Frustrating spins 1/2 on a triangulated polyhedron with 10 vertices

All 10 sites have spin s = 1/2. H = Σ J Sᵢ·Sⱼ over 24 bonds:
J = 1 on 1–2, 1–4, 1–9, 2–3, 2–7, 2–10, 3–4, 4–5, 4–6, 5–9, 8–9, 9–10
J = x on 2–4, 2–9, 3–6, 3–7, 4–9, 5–6, 5–8, 6–7, 6–8, 7–8, 7–10, 8–10
As x rises from 0, bound the first point x* at which the ground state's total spin changes.

Bounds are rounded outwards (lower ones down, upper ones up), and the intercepts and slopes of the states' lines are rounded up. Percentages come from the printed bounds.

Write H = A + xB. For x ≤ 0, Lieb–Mattis applies to the sublattices {1,3,5,6,7,8,10} and {2,4,9}, of spins 7×1/2 = 7/2 and 3×1/2 = 3/2, so S = 2. Let E be the lowest energy with S = 2, and F that of the other 5 sectors. Certified diagonalization (<0.1 s) gives, at x = 0:
S | multiplets | energy ≥ | slope ⟨B⟩ ≤
0 | 42 | −3.574 | −0.444
1 | 90 | −4.000 | 0.443
2 | 75 | −4.377 | 2.579
3 | 35 | −2.508 | 2.771
4 | 9 | −0.063 | 2.947
5 | 1 | 2.999 | 3.001

Split B into solvable pieces, with S(…) summing spins:
  0.5 S(2,4,9)² ≥ 0.5×(1/2)×(3/2) = 0.375
  0.5 S(3,6,7)² ≥ 0.5×(1/2)×(3/2) = 0.375; likewise S(5,6,8)² and S(7,8,10)²
Subtract the squares' s(s+1) terms, 6×0.75 = 4.5. So B ≥ 0.375 + 3×0.375 − 4.5 = −3. By Weyl, F ≥ −4 − 3x while E's state at x = 0 gives E ≤ −4.376 + 2.579x, so x* ≥ 0.376/5.579 ≥ 0.0673.

E and F are concave, so they lie above their chords and below their states' lines ⟨A⟩ + x⟨B⟩. The spin holds while one of E's lines is under F's chords, and has changed once one of F's lines is under E's chords. A coarse scan first finds the spin changed at x = 0.5, so start there.
x = 0.5: E ≥ −3.287 with line −3.988 + 1.406x, and F ≥ −4.04 (S = 0) with line −3.419 − 1.238x.
  −4.376 + 2.579x minus F's chord is −0.376 at 0 and 0.9535 at 0.5, so x* ≥ 0.5×0.376/1.3295 ≥ 0.141.
  S = 1's line from x = 0, −3.999 + 0.443x, minus E's chord is 0.378 at 0 and −0.4905 at 0.5, so x* ≤ 0.5×0.378/0.8685 ≤ 0.218.
x = 0.2: E ≥ −3.881 with line −4.351 + 2.355x, and F ≥ −3.939 (S = 1) with line −3.977 + 0.198x.
  −4.351 + 2.355x minus F's chord is −0.351 at 0 and 0.059 at 0.2, so x* ≥ 0.2×0.351/0.41 ≥ 0.1712.
  −3.977 + 0.198x minus E's chord is 0.4 at 0 and −0.0564 at 0.2, so x* ≤ 0.2×0.4/0.4564 ≤ 0.1753.
x = 0.173: E ≥ −3.9447 with line −4.359 + 2.395x, and F ≥ −3.9437 (S = 1) with line −3.9824 + 0.2242x.
  [0, 0.173] is safe: at worst, at 0.173, −3.9446 < −3.9437.
  −4.359 + 2.395x minus F's chord is −0.000965 at 0.173 and 0.059 at 0.2, so x* ≥ 0.173 + 0.027×0.000965/0.059965 ≥ 0.1734.
  −3.9824 + 0.2242x minus E's chord is 0.0010866 at 0.173 and −0.05656 at 0.2, so x* ≤ 0.173 + 0.027×0.0010866/0.0576466 ≤ 0.1736.

So 0.1734 ≤ x* ≤ 0.1736. The width is 0.12% of the lower end, and Weyl's bound reached 39% of that end. To first order in x, S = 1 would cross at (−4 + 4.377)/(2.579 − 0.443) ≈ 0.176. Classical spins start to cant near 0.141. Further diagonalization finds a ground state with S = 1 at x = 0.174; S = 0 at x = 0.5, 1, 1.5, 2, 3, 5 and 10.